The Neumann gap of a polyomino of 23 squares

· · A · · ·
B C D · · ·
E F G H I ·
J K L M N O
P Q R S T ·
· U V W · ·

With ∂ψ/∂n = 0 on the boundary of these 23 unit squares, the continuum −∇² has λ₁ = 0. Bound λ₂. Refine the bounds with high-order elements.

Bounds are rounded outwards (lower ones down, upper ones up). Widths come from the printed bounds.

Let m be the mean of ψ on a square. Over adjacent pairs, Σ(m − m′)² ≤ ∫|∇ψ|², and the variance within the squares is at most ∫|∇ψ|²/π². Adding the variances between and within them gives 1/λ₂ ≤ 1/a + 1/π², where a is the gap of the squares' graph Laplacian.

Dropping BE, CF, EJ, FK, HM, IN, PQ, QR, RS, ST, UV and VW leaves a tree. Join every pair of squares by its path. By Cauchy–Schwarz, 23/a is at most the largest total length of the paths through one link.

link | smaller side | sizes | each side's summed distances to it | total length
GL | ABCDEFGHI | 9, 14 | 14, 28 | 9×14 + 14×14 + 9×28 = 574
LM | MNOSTW | 6, 17 | 8, 37 | 6×17 + 17×8 + 6×37 = 460
KL | JKPQU | 5, 18 | 6, 40 | 5×18 + 18×6 + 5×40 = 398
DG | ABCD | 4, 19 | 4, 48 | 4×19 + 19×4 + 4×48 = 344
MN | NOT | 3, 20 | 2, 57 | 3×20 + 20×2 + 3×57 = 271
CD | BC | 2, 21 | 1, 68 | 2×21 + 21×1 + 2×68 = 199
JK | JP | 2, 21 | 1, 61 | 2×21 + 21×1 + 2×61 = 185
KQ | QU | 2, 21 | 1, 61 | 2×21 + 21×1 + 2×61 = 185
MS | SW | 2, 21 | 1, 59 | 2×21 + 21×1 + 2×59 = 181
FG | EF | 2, 21 | 1, 53 | 2×21 + 21×1 + 2×53 = 169
GH | HI | 2, 21 | 1, 53 | 2×21 + 21×1 + 2×53 = 169
LR | RV | 2, 21 | 1, 48 | 2×21 + 21×1 + 2×48 = 159
BC | B | 1, 22 | 0, 89 | 22 + 89 = 111
JP | P | 1, 22 | 0, 82 | 22 + 82 = 104
QU | U | 1, 22 | 0, 82 | 22 + 82 = 104
SW | W | 1, 22 | 0, 80 | 22 + 80 = 102
NO | O | 1, 22 | 0, 78 | 22 + 78 = 100
NT | T | 1, 22 | 0, 78 | 22 + 78 = 100
EF | E | 1, 22 | 0, 74 | 22 + 74 = 96
HI | I | 1, 22 | 0, 74 | 22 + 74 = 96
AD | A | 1, 22 | 0, 70 | 22 + 70 = 92
RV | V | 1, 22 | 0, 69 | 22 + 69 = 91

So a ≥ 23/574 and λ₂ ≥ 0.0399. The full Laplacian has the diagonal (1, 2, 3, 3, 3, 4, 4, 3, 2, 3, 4, 4, 4, 4, 1, 2, 4, 4, 4, 2, 2, 3, 2). With 0.277 taken off it, the pivots are 0.723, 1.72, 2.14, 0.873, 1.90, 1.95, 0.931, 1.65, 1.12, 0.407, −20.8, 6.32, 3.49, 2.66, 0.348, 1.45, 2.99, 3.34, 3.02, 0.293, 1.30, 1.55, 0.022. Only K's is negative, so a > 0.277 and λ₂ ≥ 0.269. From above, try a bilinear ψ with these corner values:

  ·   ·  24  24   ·   ·   ·
 22  21  20  21   ·   ·   ·
 20  18  14   6 −11 −16   ·
 14  12   6  −3 −12 −19 −23
  8   6   0  −8 −15 −20 −23
  6   0  −5 −11 −16 −19   ·
  ·  −5  −7 −12 −14   ·   ·

Summed from A to W, ∫|∇ψ|² = (76 + 52 + 168 + 816 + 240 + 448 + 868 + 1228 + 244 + 240 + 432 + 616 + 484 + 244 + 76 + 208 + 364 + 394 + 244 + 100 + 156 + 196 + 84)/6 = 3989/3, ∫ψ² = (17860 + 14788 + 12072 + 8760 + 9336 + 5848 + 1624 + 1498 + 7690 + 3720 + 1512 + 364 + 3490 + 9922 + 16294 + 1000 + 184 + 1492 + 5746 + 11074 + 726 + 2854 + 6360)/36 = 72107/18 and ∫ψ = 5/4. Without its mean, ψ gives λ₂ ≤ 0.332. On triangles of diameter h, Crouzeix–Raviart elements with Liu's correction, and conforming linear ones, give these lower and upper bounds:

h | edges | lower | upper | width/upper | time
1 | 150 | 0.289 | 0.332 | 13% | 10 ms
1/2 | 576 | 0.302 | 0.318 | 5.0% | 20 ms
1/4 | 2256 | 0.3070 | 0.3129 | 1.9% | 50 ms
1/8 | 8928 | 0.3087 | 0.3111 | 0.77% | 0.5 s (also bounding λ₃ to λ₆)

The finest mesh also proves λ₃ ≥ ρ = 0.454. For a normalized trial state u of energy Λ < ρ and a field σ with div σ = −Λu and σ·n = 0 on the walls, let η² = ∫|σ − ∇u|². Lehmann–Goerisch gives 1/λ₂ ≤ 1/Λ + ρη²/(Λ²(ρ − Λ)).

degree | triangles | η² | lower | upper Λ | width/upper | time
2 | 92 | 0.0040 | 0.300 | 0.313 | 4.2% | 20 ms
3 | 236, graded | 5.5×10⁻⁵ | 0.30974 | 0.309921 | 0.058% | 40 ms
4 | 380, graded | 1.5×10⁻⁶ | 0.3098778 | 0.3098826 | 0.0015% | 0.1 s